The dipole polarizability of a two-scale Coulomb well, in three dimensions

One particle moves in the 3D continuum with H = −½∇² + V and V = −1/(2r) + [3/8 − 1/(2r)]/[1 + (1/2) exp(r/2)]. The positive function ψ = exp(−r) + (1/2) exp(−r/2) solves Hψ = Eψ with E = −1/8, and so is the ground state. For W = r cos θ, bound α = 2⟨Wψ|(H − E)⁻¹|Wψ⟩/⟨ψ|ψ⟩ from both sides, using only averages in ψ. Bounds are rounded outwards. Widths are taken from the printed bounds; other table entries, intermediate steps and diagnostics use unrounded values.

As an exception, percentages come from the printed numbers.

The density ψ² has ⟨r⟩ = 661/290, ⟨r²⟩ = 3211/435, ⟨r³⟩ = 16489/522 and ⟨r⁴⟩ = 88555/522. With u = rψ′/ψ, ⟨u²⟩ = 1241/435, ⟨u²r⟩ = 5693/522 and ⟨u²r²⟩ = 27875/522, and by parts ⟨2urᵏ⟩ = −(k + 3)⟨rᵏ⟩. The angular factor Y = cos θ has mean square 1/3, and −r²∇²Y = 2Y.

For a trial response Fψ, the energy above E is ½⟨|∇F|²⟩, so Hylleraas's principle reads α ≥ ⟨4FW − |∇F|²⟩. With F = f(r)Y this is (1/3)⟨4fr − f′² − 2f²/r²⟩. The best multiple of r gives Kirkwood's α ≥ (1/3)×(6422/435)²/3 ≈ 24.21. Adding r² gives the matrix [3, 1322/145; 1322/145, 6422/145] and source v = (6422/435, 16489/261), so f = 1.565 r + 1.104 r² and α ≥ (1/3)×92.8686 ≈ 30.956.

From above, take any flow J that carries the induced charge, −∇·(ψ²J) = 2ψ²W. Then ⟨4FW − |∇F|²⟩ = ⟨|J|² − |J − ∇F|²⟩, so α ≤ ⟨|J|²⟩ (Thomson's principle), with no need for a gap. For J = aY r̂ + br∇Y, any a(r) fixes 2b = 2r² + ra′ + (2 + 2u)a, and α ≤ (1/3)⟨a² + 2b²⟩. A purely angular flow gives α ≤ (2/3)⟨r⁴⟩ = 88555/783 ≈ 113.1. For a = c, the bound is (1/6)[177110/261 − 2×(6422/145)c + Bc²], with B = 4×(1241/435) − 6 = 2354/435. At c = 9633/1177 it is α ≤ 52.69. Two terms have B = [2354/435, 21236/1305; 21236/1305, 95723/1305] and the source 3v, so a = 1.245 + 2.308 r and α ≤ 31.013.

With n terms on each side (powers 1, 2, 3, 4, … in f, and one lower in a):
n | ms | α ≥ | α ≤ | width/α
1 | 0.9 | 24.2 | 52.7 | 92%
2 | 2 | 30.956 | 31.013 | 0.18%
3 | 5 | 30.965 | 31.013 | 0.15%
4 | 10 | 30.973 | 30.991 | 0.058%
6 | 20 | 30.97456 | 30.97497 | 0.0013%
8 | 36 | 30.97460 | 30.97482 | 0.00071%
12 | 72 | 30.9746122 | 30.9746152 | 9.7×10⁻⁶%

Before rounding, the width is exactly ⟨|J − ∇F|²⟩. The flow accounts for 76% of it at n = 1 and 67% at n = 2. Kirkwood's value, 24.2170, is 22% too low. Read backwards with the last row, Unsöld's α ≤ 2⟨W²⟩/Δ limits the gap Δ from E to this channel's spectrum to at most 0.1589, which says less than the continuum's threshold, 1/8 above E.